Ground state of a quantum graph with two independent loops and four Dirichlet ends

The wires are AB, AC, BD, CE, CF, DE, EF, AO, BO, DO, FO of length 1. On each, the Hamiltonian is −d²/dx². At an end marked O, ψ = 0. At the vertices A to F, ψ is continuous and its outgoing slopes add up to zero. Bound the lowest level λ₁.

Bounds are rounded outwards (lower ones down, upper ones up), and the tabulated energies are rounded up. Gaps come from the printed bounds.

The total length is 11, and every point has two routes to O that share no wire, so rearrangement onto an interval gives λ₁ ≥ π²/121 ≥ 0.0815.

The torsion function w solves −w″ = 1. Its vertex values, named after the vertices, obey Σ(own − neighbour's)/ℓ = Σℓ/2, summed over a vertex's wires, of lengths ℓ:

6A − 2B − 2C = 3
−2A + 6B − 2D = 3
−2A + 6C − 2E − 2F = 3
−2B + 6D − 2E = 3
−2C − 2D + 6E − 2F = 3
−2C − 2E + 6F = 3

So (A, B, C, D, E, F) = (84, 75, 120, 84, 120, 99)/38.

wire | ℓ | w, with x from the first end | maximum | ∫w | ∫w²
AB | 1 | 42/19 + 5x/19 − x²/2 | 2.245 at x = 5/19 | 2.175 | 4.739
AC | 1 | 42/19 + 55x/38 − x²/2 | 60/19 at C | 2.768 | 7.735
BD | 1 | 75/38 + 14x/19 − x²/2 | 2.245 at x = 14/19 | 2.175 | 4.739
CE | 1 | 60/19 + x/2 − x²/2 | 3.2829 at x = 1/2 | 3.241 | 10.507
CF | 1 | 60/19 − x/19 − x²/2 | 60/19 at C | 2.965 | 8.818
DE | 1 | 42/19 + 55x/38 − x²/2 | 60/19 at E | 2.768 | 7.735
EF | 1 | 60/19 − x/19 − x²/2 | 60/19 at E | 2.965 | 8.818
AO | 1 | 42/19 − 65x/38 − x²/2 | 42/19 at A | 1.189 | 1.821
BO | 1 | 75/38 − 28x/19 − x²/2 | 75/38 at B | 1.070 | 1.471
DO | 1 | 42/19 − 65x/38 − x²/2 | 42/19 at D | 1.189 | 1.821
FO | 1 | 99/38 − 40x/19 − x²/2 | 99/38 at F | 1.386 | 2.488

For a positive function, the least value of −w″/w is a lower bound (Barta), so λ₁ ≥ 1/max w ≥ 0.3046. As a trial state, w gives λ₁ ≤ ∫w/∫w² ≈ 23.89/60.69, at most 0.3937.

A bound on λ₂ comes from the trace of the Green function. Between vertices it is the inverse R of the conductance matrix, and 209R has the lower triangle

A: 104
B: 44 99
C: 59 33 144
D: 28 44 40 104
E: 40 33 87 59 144
F: 33 22 77 33 77 121

Setting ψ = 0 at all vertices lowers no level, and reduces Σ1/λₙ by T = Σℓ(Rᵤᵤ + Rᵤᵥ + Rᵥᵥ)/3 = (247 + 307 + 247 + 375 + 342 + 307 + 342 + 104 + 99 + 104 + 121)/627 = 865/209. It leaves the lowest levels π² and π². So 1/λ₁ ≤ T + 1/π², or λ₁ ≥ 0.2358, and 1/λ₂ ≤ T + 2/π² − 1/0.3937, or λ₂ ≥ 0.555.

The energy of w is 23.89/60.69 ≈ 0.3936, and its variance is 11/60.69 − 0.3936² ≈ 0.0263. Temple's bound is 0.3936 − 0.0263/(0.555 − 0.3936), so λ₁ ≥ 0.2306, no better than Barta's 0.3046. Each further step solves −v″ = w and replaces w by v. The table gives its energy and variance, and Temple's bound both with λ₂ ≥ 0.555 and with λ₂ ≥ 1.39, which an exact count of levels proves.

step | upper | variance | lower, with 0.555 | with 1.39 | smaller gap/upper | time so far
1 | 0.39364 | 0.0263 | 0.2306 | 0.3672 | 6.7% | <1 ms
2 | 0.38717 | 0.000423 | 0.38464 | 0.38674 | 0.11% | 2 ms
3 | 0.386814 | 2.93×10⁻⁵ | 0.386639 | 0.386784 | 0.0078% | 3 ms
4 | 0.38678731 | 2.2221×10⁻⁶ | 0.3867740 | 0.3867850 | 0.00060% | 5 ms